Exactly solvable pieces for the spin-1 Heisenberg model on a bond-depleted kagome lattice, J = (1, 1/2, 1/2)

Spins 1 sit on an infinite kagome lattice with 1/6 of its bonds removed. Its 2D cell has six sites (A1, A2, B1, B2, C1, C2), and B2(1,0) is B2 shifted by (1,0) cells. Each cell's ten bonds form three symmetry classes:
class 1, J₁ = 1: A1–B1, A1–B2, A2–B1, A2–B2(1,0) (making chains)
class 2, J₂ = 1/2: A1–C1, A1–C2, A2–C1(1,1), A2–C2(0,1) (making chains)
class 3, J₃ = 1/2: B1–B2, B1–B2(1,0) (making chains)
H = Σ J Sᵢ·Sⱼ counts each bond once, with ħ = 1. Bound the ground-state energy per site, e.

Decimal bounds are rounded outwards (lower ones down, upper ones up). Gaps and percentages come from the printed numbers.

Let cₖ be the mean of ⟨S·S⟩ over class k. The classes have 2/3, 2/3 and 1/3 bonds per site, so e = (2/3)c₁ + (1/3)c₂ + (1/6)c₃. An operator inequality on a small piece, averaged over its symmetry copies, constrains c₁, c₂ and c₃ in any state. Minimizing e under such constraints gives a lower bound. A piece's sites are numbered as listed, and a sum of spins shares its letter with its quantum number.

Single bonds allow −2 ≤ c₁, c₂, c₃ ≤ 1, so e ≥ −7/3, with the optimum c = (−2, −2, −2).

Stars.
(a) On the three-arm star {B1, A1, A2, B2}, K = S₂+S₃+S₄ and T = S₁+K give S₁·K = (1/2)T(T+1) − (1/2)K(K+1) − 1, with minimum −4 at (K, T) = (3, 2) (next −3 at (2, 1), then −2 at (1, 0)). Its bonds 1–2, 1–3 (class 1) and 1–4 (class 3) give 2c₁ + c₃ ≥ −4, which the last optimum's −6 violates.
(b) On the four-arm star {A1, B1, B2, C1, C2}, K = S₂+S₃+S₄+S₅ and T = S₁+K give S₁·K = (1/2)T(T+1) − (1/2)K(K+1) − 1, with minimum −5 at (K, T) = (4, 3) (next −4 at (3, 2), then −3 at (2, 1)). Its bonds 1–2, 1–3 (class 1) and 1–4, 1–5 (class 2) give 2c₁ + 2c₂ ≥ −5, which the last optimum's −8 violates.
By (a) and (b), e = (1/6)(2c₁ + c₃) + (1/6)(2c₁ + 2c₂) ≥ −2/3 − 5/6 = −3/2, now at c = (−3/2, −1, −1).

Simplices.
(c) On the triangle {A1, B1, B2}, T = S₁+S₂+S₃ gives S₁·S₂ + S₁·S₃ + S₂·S₃ = (1/2)T(T+1) − 3, with minimum −3 at T = 0 (next −2 at 1, then 0 at 2). Its bonds 1–2, 1–3 (class 1) and 2–3 (class 3) give 2c₁ + c₃ ≥ −3, which the last optimum's −4 violates.
By (b) and (c), e = (1/6)(2c₁ + 2c₂) + (1/6)(2c₁ + c₃) ≥ −5/6 − 1/2 = −4/3, now at c = (−1, −3/2, −1).

Pieces with weighted inner bonds.
(d) On the tailed triangle {A1, C1, B1, B2}, K = S₃+S₄, L = S₂+K and T = S₁+L give 2S₁·L + S₃·S₄ = T(T+1) − L(L+1) + (1/2)K(K+1) − 4, with minimum −7 at (K, L, T) = (1, 2, 1) and (2, 3, 2) (next −6 at (0, 1, 0)). Its bonds 1–3, 1–4 (class 1), 1–2 (class 2) and 3–4 (class 3), counted with their weights, give 4c₁ + 2c₂ + c₃ ≥ −7, which the last optimum's −8 violates.
By (d), e = (1/6)(4c₁ + 2c₂ + c₃) ≥ −7/6, now at c = (−5/4, −1, 0).

Trial states give upper bounds.
Put B1, B2, C1 and C2 down and A1 and A2 up in every cell. Then 4 of 4, 4 of 4 and 0 of 2 bonds are antiparallel, so c = (−1, −1, 1) and e ≤ −5/6 < −0.8333.
On each antiparallel bond, with i up and j down, now apply exp(−2iθ SˣᵢSʸⱼ), and write s = sin θ, u = cos θ. These gates commute, and a partner of spin S shortens a site's mean spin by u^(2S). Summing 2S over a site's partners gives m = 8 (A1, A2) and 4 (B1, B2, C1, C2). With g = uᵐ⁻¹, a gated bond's ⟨S·S⟩ is multiplied by gᵢgⱼ + s(gᵢ + gⱼ), and any other's by u^(2S) for each partner that its ends don't share:
  c₁ = −u¹⁰ − su³ − su⁷
  c₂ = −u¹⁰ − su³ − su⁷
  c₃ = u⁴
At s = 0.19, c ≈ (−1.1789, −1.1789, 0.9291) and e ≤ −1.0240.

Each row keeps the pieces above it, except in the last column. Gaps run from the exact fractions above to the −1.0240 of the gated state, relative to its magnitude.
pieces added | inequalities kept for these pieces (the strongest for each left side) | e ≥ | gap | e ≥ from these and single bonds
single bonds | 6 | −2.3334 | 128% | −2.3334
stars | 9 | −1.5000 | 46% | −1.5000
simplices | 1 | −1.3334 | 30% | −1.8334
pieces with weighted inner bonds | 22 | −1.1667 | 14% | −1.1667
The last column also rests on:
  for simplices, e = (1/3)c₁ + (1/3)c₂ + (1/6)(2c₁ + c₃) ≥ −2/3 − 2/3 − 1/2 = −11/6
Of the inequalities kept in all rows together, 28 aren't printed above, as no bound in the table needs them.

So −1.1667 ≤ e ≤ −1.0240. With e ≤ −1.0240, the inequalities above force c₁ ≤ −0.036; c₂ ≤ 0.428.

Varying J₂ alone also uses:
  2c₂ ≥ −3, from equal weights on the two-arm star {A1, C1, C2}
  4c₁ + c₃ ≥ −5, from weights 2 (1–2, 1–3) and 1 (2–3) on the triangle {A1, B1, B2}
  4c₁ + 4c₂ + c₃ ≥ −9, from weights 2 (1–2, 1–3, 1–4, 1–5) and 1 (4–5) on the 5-site piece {A1, C1, C2, B1, B2}
The bound is then a broken line:
J₂ | optimal c | e ≥
0 to 1 | (−5/4, −1, 0) | −5/6 − (2/3)J₂
1 to 2 | (−1/2, −3/2, −1) | −1/2 − J₂